Exact dimer ground states of a spin-½ chain with two dimers per cell

Each cell n ∈ ℤ has spins aₙ, bₙ, cₙ and dₙ of length ½ (ħ = 1), in that order. With Tₙ = aₙ + bₙ and Uₙ = cₙ + dₙ,

H = D + λV, D = Σₙ [0.5 Tₙ² + 0.5 Uₙ²], V = Σₙ [dₙ·Tₙ₊₁ + aₙ₊₁·Tₙ + bₙ·Uₙ].

Singlets on these dimers have energy 0. Bracket the range −λ₋ ≤ λ ≤ λ₊ in which no state is lower.

Bounds are rounded outwards (lower ones down, upper ones up), but values after ≈ are rounded to the nearest. Percentages come from the printed bounds.

If C is a spin, or a sum of spins, outside a dimer of total spin T, and has length at most ℓ, then −r T²/2 ≤ C·T ≤ ℓ T²/2, with r = 1 for ℓ = ½ and ℓ + 1 otherwise, the triplet being the worst case. H ≥ 0 as long as each dimer's term in D pays for its terms in λV.

For λ > 0, the terms of V, grouped by dimer, obey (dₙ₋₁ + aₙ₊₁)·Tₙ ≥ −2 Tₙ²/2 and bₙ·Uₙ ≥ −Uₙ²/2, so λ₊ ≥ 1/2. H is also the sum of the translates of

0.2 T₁² + 0.3 T₂² + 0.425 U₁² + 0.075 U₂² + λ[d₁·T₂ + 0.7 a₂·T₁ + 0.3 a₃·T₂ + 0.65 b₁·U₁ + 0.35 b₂·U₂],

which on a₁…a₃ first turns negative at |λ| = 0.6839 for total spin ½, 0.6966 for 3/2, 1.0305 for 5/2 and 3.3541 for 7/2 (and no sooner for any other), so λ₊ ≥ 0.683.

Any state with ⟨λV⟩ < 0 wins once |λ| > ⟨D⟩/|⟨V⟩|. Trial states that gained little or nothing are left out. As a product state that repeats every two cells, couple c₁ + a₂ (spin 1) with b₁ to total spin ½, pointing down, so that, for example, ⟨b₁·c₁⟩ = −1/2, ⟨cᶻ₁⟩ = −1/3 and ⟨bᶻ₁⟩ = 1/6; likewise d₁ + a₃ with b₂, pointing up; couple c₂ with d₂ to a singlet, so that ⟨c₂·d₂⟩ = −3/4. Per cell this has ⟨D⟩ = 9/8 and ⟨V⟩ = −41/36, so λ₊ ≤ 81/82 ≈ 0.9878. The best state of a finite run, with singlets elsewhere, gives λ₊ ≤ 0.9000 on c₁…b₃ (total spin 0), 0.8614 on a₁…b₃ (0) and 0.8157 on c₁…b₄ (0). Matrix-product states of bond dimension χ give λ₊ ≤ 1.1765/1.5320 ≤ 0.768 (χ = 4), 1.0066/1.4031 ≤ 0.7175 (χ = 8) and 0.9381/1.3153 ≤ 0.7133 (χ = 16). The shares printed above for a₁…a₃ are rounded, so its optimized bound below is higher. Sharing each term among its copies in a cluster, equally or optimally, gives these lower bounds on λ₊:

best cluster tried of each length | equal shares | optimized | short of 0.7133 by | time
a₁…b₂ | 0.639 | 0.639 | 10% | 0.03 s
d₁…b₃ | 0.507 | 0.658 | 7.8% | 0.03 s
c₁…b₃ | 0.5649 | 0.659 | 7.6% | 0.05 s
a₁…a₃ | 0.503 | 0.684 | 4.1% | 0.08 s
a₁…b₃ | 0.653 | 0.697 | 2.3% | 0.3 s
a₁…c₃ | 0.653 | 0.697 | 2.3% | 0.9 s
c₁…b₄ | 0.629 | 0.698 | 2.1% | 4 s

So 0.698 ≤ λ₊ ≤ 0.7133. The lower bound comes from the row c₁…b₄, and the upper from the state with χ = 16, by separate certificates that are not printed.

For λ < 0, the terms of −V, grouped by dimer, obey −(dₙ₋₁ + aₙ₊₁)·Tₙ ≥ −Tₙ²/2 and −bₙ·Uₙ ≥ −(1/2) Uₙ²/2, so λ₋ ≥ 1. H is also the sum of the translates of

0.26 T₁² + 0.24 T₂² + 0.46 U₁² + 0.04 U₂² + λ[d₁·T₂ + a₂·T₁ + 0.84 b₁·U₁ + 0.16 b₂·U₂],

which on a₁…d₂ first turns negative at |λ| = 1.1682 for total spin 0, 1.1643 for 1, 1.1651 for 2 and 1.1668 for 3 (and no sooner for any other), so λ₋ ≥ 1.164.

As a product state that repeats every cell, couple d₁ + b₂ (spin 1) with c₁ to total spin ½, pointing up, so that, for example, ⟨c₁·d₁⟩ = −1/2, ⟨dᶻ₁⟩ = 1/3 and ⟨cᶻ₁⟩ = −1/6; point a₁ up. Per cell this has ⟨D⟩ = 7/6 and ⟨V⟩ = 8/9, so λ₋ ≤ 21/16 ≈ 1.3125. Matrix-product states give λ₋ ≤ 1.4209/1.1556 ≤ 1.2296 (χ = 4) and 1.2066/1.0167 ≤ 1.1868 (χ = 8). The shares printed above for a₁…d₂ are rounded, so its optimized bound below is higher. Clusters give these lower bounds on λ₋:

best cluster tried of each length | equal shares | optimized | short of 1.1868 by | time
a₁…b₂ | 1.157 | 1.165 | 1.8% | 0.03 s
a₁…c₂ | 1.157 | 1.165 | 1.8% | 0.04 s
a₁…d₂ | 1.099 | 1.167 | 1.7% | 0.07 s
a₁…a₃ | 0.834 | 1.170 | 1.4% | 0.1 s
a₁…b₃ | 1.003 | 1.175 | 0.99% | 0.2 s
a₁…c₃ | 1.003 | 1.175 | 0.99% | 0.9 s
a₁…d₃ | 0.954 | 1.175 | 0.99% | 5 s

So 1.175 ≤ λ₋ ≤ 1.1868. The lower bound comes from the row a₁…b₃, and the upper from the state with χ = 8, by separate certificates that are not printed.